The double occupancy of H in cyclic H₅⁻ from density matrices under an energy cap

H₅⁻ is a regular 5-gon in the yz plane with a vertex on the z axis. It has H–H = 1.14 Å. Ĥ is the Coulomb Hamiltonian of 6 electrons in 5 orbitals: 1a₁² 2a₁² 1b₂² of Hartree–Fock (RHF) in aug-cc-pVDZ, and the 2 virtual combinations closest to the STO-3G space. Its rounded integrals define a finite-basis problem, not the continuum one. Energies are in mEh, with totals counted from E(RHF) = −2.658 Eh. The Fock levels are 1a₁ −424, 2a₁ −109, 1b₂ −109, 3a₁ 783 and 2b₂ 783. Percentages are uncertified weights of vectors in excitations i → a of the RHF determinant (only the largest are listed).

ψ is the lowest of 28 ¹A₁ states (in C₂v), and A is the double occupancy of H, n↑n↓ in its atomic 1s orbital, averaged over the 5 such atoms. Operators are projected on these states. Atomic orbitals are the valence STO-3G functions, projected on the active orbitals and Löwdin-orthogonalized. Enclose ⟨A⟩ in ψ by semidefinite programs over the 106 elements of the one- and two-electron density matrices, given the electron number N, the spin S and an upper bound U on the energy. Bounds are rounded outwards. Widths are taken from the printed bounds; other table entries, intermediate steps and diagnostics use unrounded values.

On the ¹A₁ states, verified factorizations give A₋ = 0.2 ≤ A ≤ A₊ = 0.6. Every state has ⟨O†O⟩ ≥ 0 for O ~ aa (D), a†a† (Q) and a†a (G), and ⟨O†O + OO†⟩ ≥ 0 for aaa (T1) and a†aa (T2). For O ~ a†a that keep its spin and spatial symmetry, the eigenstate ψ also obeys 4 Brillouin equations ⟨[Ĥ, O]⟩ = 0 (B) and, being the lowest, stability, ⟨[O†, [Ĥ, O]]⟩ ≥ 0 (St). So ⟨A⟩ lies between the extremes of A over all density matrices that pass these tests and have ⟨Ĥ⟩ ≤ U; no gap is needed. With U = −38.89, from full CI, verified dual solutions give these intervals, whose widths are in units of 0.0375, the distance from RHF's 0.3600 to the uncertified true 0.3225:
conditions | largest block | seconds | energy ≥ | ⟨A⟩ | width
D and occupations ≤ 2 | 9 | 0.036 | −1087 | [−0.001, 0.478] | 13
DQ | 9 | 0.042 | −87 | [0.254, 0.349] | 2.5
DQG | 13 | 0.067 | −40.7 | [0.311, 0.330] | 0.51
DQG + B | 13 | 0.068 | −40.7 | [0.311, 0.330] | 0.51
DQG + T1 + T2 | 63 | 0.46 | −38.905 | [0.3217, 0.3233] | 0.043
DQG + T1 + T2 + B | 63 | 0.47 | −38.905 | [0.3217, 0.3233] | 0.043

B removes under 3% of the DQG width. It cannot raise the energy bound, since the relaxed set is closed under orbital rotations. T1 and T2 take the distance from that bound to U from 1.81 to 0.015, for which a square-root law predicts a width of 0.019×√(0.015/1.81) ≈ 0.0017; it is 0.0016. Keeping occupations between 0 and 2, DQG + B gives [0.304, 0.332] without D, [0.278, 0.336] without Q and [0.254, 0.349] without G.

On states of this N and S, with the squares O†O sorted by O's spin, the DQG certificates read, with rounded multipliers, A − 0.311 ⪰ 0.00263(U − Ĥ) + squares, whose mean in ψ includes 30% from singlet Q, 27% from triplet G and 24% from singlet G; and 0.330 − A ⪰ 0.00261(U − Ĥ) + squares, whose mean in ψ includes 37% from singlet G, 30% from triplet G and 19% from singlet Q. DQG's extreme one-electron density matrices (uncertified) differ most in:
element | at the minimum | in ψ | at the maximum
2b₂ | 0.044 | 0.028 | 0.021
3a₁ | 0.044 | 0.028 | 0.021
1b₂ | 1.967 | 1.978 | 1.983
2a₁ | 1.967 | 1.978 | 1.983
The minimum has a violated doublet T2 condition, led by a†(2b₂) a(3a₁) a(2b₂). The maximum has a violated doublet T2 condition, led by a†(2b₂) a(3a₁) a(2b₂).

Looser caps give these intervals, beside the extremes over genuine states under the same cap:
cap U | all ¹A₁ states (uncertified) | DQG | DQG + B | DQG + B + St
none | – | [A₋, A₊] | [A₋, A₊] | [A₋, 0.558]
0 (RHF) | [0.283, 0.366] | [0.276, 0.366] | [0.276, 0.366] | [0.276, 0.365]
−38.4 (CISD) | [0.3179, 0.3273] | [0.309, 0.331] | [0.309, 0.331] | [0.309, 0.331]
−38.89 (full CI) | [0.3220, 0.3230] | [0.311, 0.330] | [0.311, 0.330] | [0.311, 0.330]

With no cap, B and St leave 89% of DQG's interval, and B alone 100%. The RHF value, 0.3600, is first excluded by DQ, and DQG + T1 + T2 proves that correlation in this space lowers ⟨A⟩ by 0.0366 to 0.0383.